Casimir inequalities for a spin-(1, ½, ½, 1) Heisenberg strip with four sites, one square and two heptagons per cell

Each cell n ∈ ℤ has spins aₙ, bₙ, cₙ and dₙ of lengths 1, ½, ½ and 1 (ħ = 1), and

H = Σₙ [aₙ·cₙ + bₙ·dₙ + aₙ·dₙ + bₙ·aₙ₊₁ + dₙ·cₙ₊₁ + cₙ·bₙ₊₁].

Bound the ground-state energy per cell, e, in exact rationals by adding angular momenta.

Bounds and percentage ranges are rounded outwards (lower ends down, upper ends up). The gap and percentages come from the printed bounds.

Averaged over n, let x = ⟨aₙ·cₙ + bₙ·dₙ⟩/2, y = ⟨aₙ·dₙ⟩, z = ⟨bₙ·aₙ₊₁ + dₙ·cₙ₊₁⟩/2 and u = ⟨cₙ·bₙ₊₁⟩, so that e = 2x + y + 2z + u. A block here is two groups of spins, with one coupling inside each and one between them. The pairs in a group of total length A add up to [A(A + 1) − Σs(s + 1)]/2, and groups of lengths A ≥ B have a scalar product in [−B(A + 1), AB]. A block's lowest level, averaged over its images under the lattice's symmetries, is a linear inequality on the means, and a linear program combines these.

Single bonds give x ≥ −1, y ≥ −2, z ≥ −1 and u ≥ −3/4, so e ≥ −2 − 2 − 2 − 3/4 = −27/4 = −6.75.

Blocks of three spins:
- d₁·(a₁ + b₁) ≥ −1×(3/2 + 1), so x + y ≥ −5/2 (the last optimum had −3).
- b₁·(d₁ + a₂) ≥ −½×(2 + 1), so x + z ≥ −3/2 (was −2).
- b₂·(c₁ + a₃) ≥ −½×(3/2 + 1), so z + u ≥ −5/4 (was −7/4).
Then e = (x + y) + (x + z) + (z + u) ≥ −5/2 − 3/2 − 5/4 = −21/4 = −5.25. An optimal point is x = −3/4, y = −7/4, z = −3/4, u = −1/2.

Blocks of four spins:
- d₁·(a₁ + b₁ + c₂) ≥ −1×(2 + 1), so x + y + z ≥ −3 (was −13/4).
- b₂·(c₁ + d₂ + a₃) ≥ −½×(5/2 + 1), so x + z + u ≥ −7/4 (was −2).
Then e = (x + y + z) + (x + z + u) ≥ −3 − 7/4 = −19/4 = −4.75. An optimal point is x = −1, y = −3/2, z = −1/2, u = −1/4. Such blocks of five or six gain nothing in x, y, z and u alone.

All two-group blocks of up to six among seven consecutive spins (ordered a₁, b₁, c₁, d₁, a₂, …), with 15 unknowns, give e ≥ −4.5758 from 15 inequalities, a separate certificate that is not printed.

From above, take products of blocks in which two groups at full length are coupled to their least total spin. The projection theorem gives the moments, and a bond between blocks has their product. Periods of 1 and 2 cells were searched.
- Single spins, repeated every two cells: point a₁, b₁, c₂, d₂ up and c₁, d₁, a₂, b₂ down. Then x = −1/2, y = −1, z = −1/2 and u = 1/4, so e ≤ −11/4 = −2.75.
- Pairs: nothing lower was found.
- Up to five spins, repeated every two cells: couple d₁ + a₂ (spin 2) with b₁ + c₂ (spin 1) to total spin 1, pointing down, so that, for example, ⟨b₁·d₁⟩ = −3/4, ⟨dᶻ₁⟩ = −3/4 and ⟨bᶻ₁⟩ = 1/4; likewise d₂ + a₃ with b₂ + c₃, pointing up. Then x = −3/4, y = −9/16, z = −3/4 and u = 1/16, so e ≤ −7/2 = −3.5.

Numerically, locally translation-invariant density matrices on 9 spins certify e ≥ −4.377 (2 s for the best cluster tried), and a matrix-product state of bond dimension 32 certifies e ≤ −4.212 (0.9 s). The gap between the rational bounds −4.5758 (from all two-group blocks) and −7/2 is 1.08, about 26% of |e| ≈ 4.212. By the numerical bounds, the rational lower bound's own error is 18 to 34% of that gap.

The matrix-product state has x = −0.664, y = −1.384, z = −0.704 and u = −0.092 (uncertified). Its excess over −19/4, which includes its own error, is the sum of each inequality's slack times its multiplier:

inequality | slack | multiplier | product
x + y + z ≥ −3 | 0.248 | 1 | 0.248
x + z + u ≥ −7/4 | 0.290 | 1 | 0.290

These products, from the rounded means, add up to 0.538.

With coupling J on the u bonds, e = 2x + y + 2z + Ju. Leaving out the uncoupled pairs, the inequalities above give:

J | optimal x, y, z, u | e ≥
0 to 1 | −1, −3/2, −1/2, −1/4 | −9/2 − (1/4)J
1 to 4 | −1/2, −2, −1/2, −3/4 | −4 − (3/4)J